Closed-form bounds for a C₂₃H₁₇ radical with four hexagons in the Hubbard model

The molecule is C₂₃H₁₇, with the SMILES C=Cc1ccccc1[CH]c1ccc2c(ccc3ccccc32)c1. Its 23 carbons, numbered in that order, have one π orbital each, and the 26 bonds are 1–2–…–22, 3–8, 10–23, 13–22, 14–23 and 17–22. The Hamiltonian is H = −t Σ hᵢⱼ + U Σ nᵢ↑nᵢ↓, where hᵢⱼ = Σσ (c†ᵢσ cⱼσ + h.c.) hops along a bond. Here t = 1 and U = 3, so energies are in units of t.

We bracket E₀, the lowest energy of this finite lattice model with 23 π electrons, from the bond graph and its spectrum. Working figures are rounded, while bounds come from interval arithmetic.

Bounds are rounded outwards (lower ones down, upper ones up), and working figures to the nearest. Gaps and percentages come from the printed bounds, and a percentage after “at least” is rounded down.

The graph is bipartite, with the 12 atoms 1, 3, 5, 7, 9, 11, 13, 15, 17, 19, 21 and 23 on one sublattice and 11 on the other, so by Lieb's theorem the ground state has spin 1/2. Its adjacency matrix A has one zero eigenvalue, and the others are ±x, where y = x² solves y¹¹ − 26y¹⁰ + 289y⁹ − … − 284 = 0. So x = 2.457, 2.266, 1.998, 1.596, 1.449, 1.414, 1.180, 1.117, 0.841, 0.690 and 0.606. Dropping the repulsion gives E₀ ≥ −2Σx ≥ −31.228.

At half filling the repulsion equals 1.5Σ(nᵢ − 1)². Give each atom all of its repulsion and half of each hop. Its d neighbours act as one orbital with hopping √d/2, so that star's lowest energy is 0.75 − √(0.5625 + d). With one of degree 1, 15 of degree 2 and seven of degree 3, E₀ ≥ −0.5000 − 15×0.8508 − 7×1.1375 = −21.2245.

Langer and Mattis's bound splits H − 17.25 by spin, into two copies of Tσ + 0.75Σsᵢ(nᵢσ − ½), where Tσ is one spin's hopping and sᵢ = 2nᵢ,−σ − 1 = ±1 is conserved. With s the diagonal matrix of those signs, each is at least −½tr√(A² + 0.5625 − 0.75(As + sA)). Changing sign on one sublattice reverses only the last term, so by concavity it can be dropped:
E₀ ≥ 17.25 − tr√(A² + 0.5625) ≈ 17.25 − 2(2.569 + 2.387 + 2.134 + 1.763 + 1.632 + 1.601 + 1.398 + 1.345 + 1.127 + 1.019 + 0.964) − 0.75 = −19.378, and the certified bound is E₀ ≥ −19.379.

For upper bounds, let the two spins fill the negative levels of −A with opposite staggered potentials ±Δ. At Δ = 0.9, with ω = √(x² + Δ²), each eigenvalue ±x contributes −x²/ω to the hopping energy and Δ/ω to the total staggered moment.

x | eigenvalues | ω | x²/ω | Δ/ω
2.457 | 2 | 2.617 | 2.307 | 0.344
2.266 | 2 | 2.438 | 2.106 | 0.369
1.998 | 2 | 2.191 | 1.822 | 0.411
1.596 | 2 | 1.832 | 1.390 | 0.491
1.449 | 2 | 1.706 | 1.231 | 0.528
1.414 | 2 | 1.676 | 1.193 | 0.537
1.180 | 2 | 1.484 | 0.938 | 0.606
1.117 | 2 | 1.434 | 0.870 | 0.628
0.841 | 2 | 1.232 | 0.574 | 0.731
0.690 | 2 | 1.134 | 0.420 | 0.794
0.606 | 2 | 1.085 | 0.338 | 0.829
0.000 | 1 | 0.900 | 0.000 | 1.000

The hopping energy is −26.378, and the moment per atom is m = 0.5885. Each atom's double occupancy is (1 − mᵢ²)/4, and uneven moments only lower the total, so this spin-density wave's repulsion is at most 17.25(1 − m²) ≈ 11.276, and E₀ ≤ −15.101. A self-consistent unrestricted determinant reaches −15.168, with |n↑ − n↓| = 0.77 (1), 0.67 (9), 0.63 (23), 0.62 (2), 0.60 (7, 11, 15, 16), 0.59 (4, 12, 18), 0.58 (5, 21), 0.57 (6, 19, 20), 0.50 (3), 0.49 (8), 0.48 (13), 0.47 (10, 22) and 0.46 (14, 17) on the atoms in brackets.

A product of singlets puts the six-electron ground state on the hexagons {3, 4, 5, 6, 7, 8}, {10, 11, 12, 13, 14, 23} and {17, 18, 19, 20, 21, 22} (at most −4.4333 each) and the two-electron one on 1–2 and 15–16 (1.5 − √6.25 = −1.0000 each), and leaves one electron on atom 9. The other six bonds average to zero, so E₀ ≤ −15.299.

With the product of singlets, −19.379 ≤ E₀ ≤ −15.299, a gap of 27% of that state's binding energy from separate atoms. A matrix-product state of bond dimension 200 reaches −17.610, so at least 56% of that gap is on the upper side. The ground state is also a trial state at any other U′, with energy E₀ + (U′ − 3)D, where D = Σ⟨nᵢ↑nᵢ↓⟩. Langer and Mattis's bound is −26.305 at U′ = 1 and −13.398 at U′ = 6, so (−13.398 + 17.610)/3 ≤ D ≤ (−17.610 + 26.305)/2. The mean double occupancy D/23 therefore lies between 0.061 and 0.190.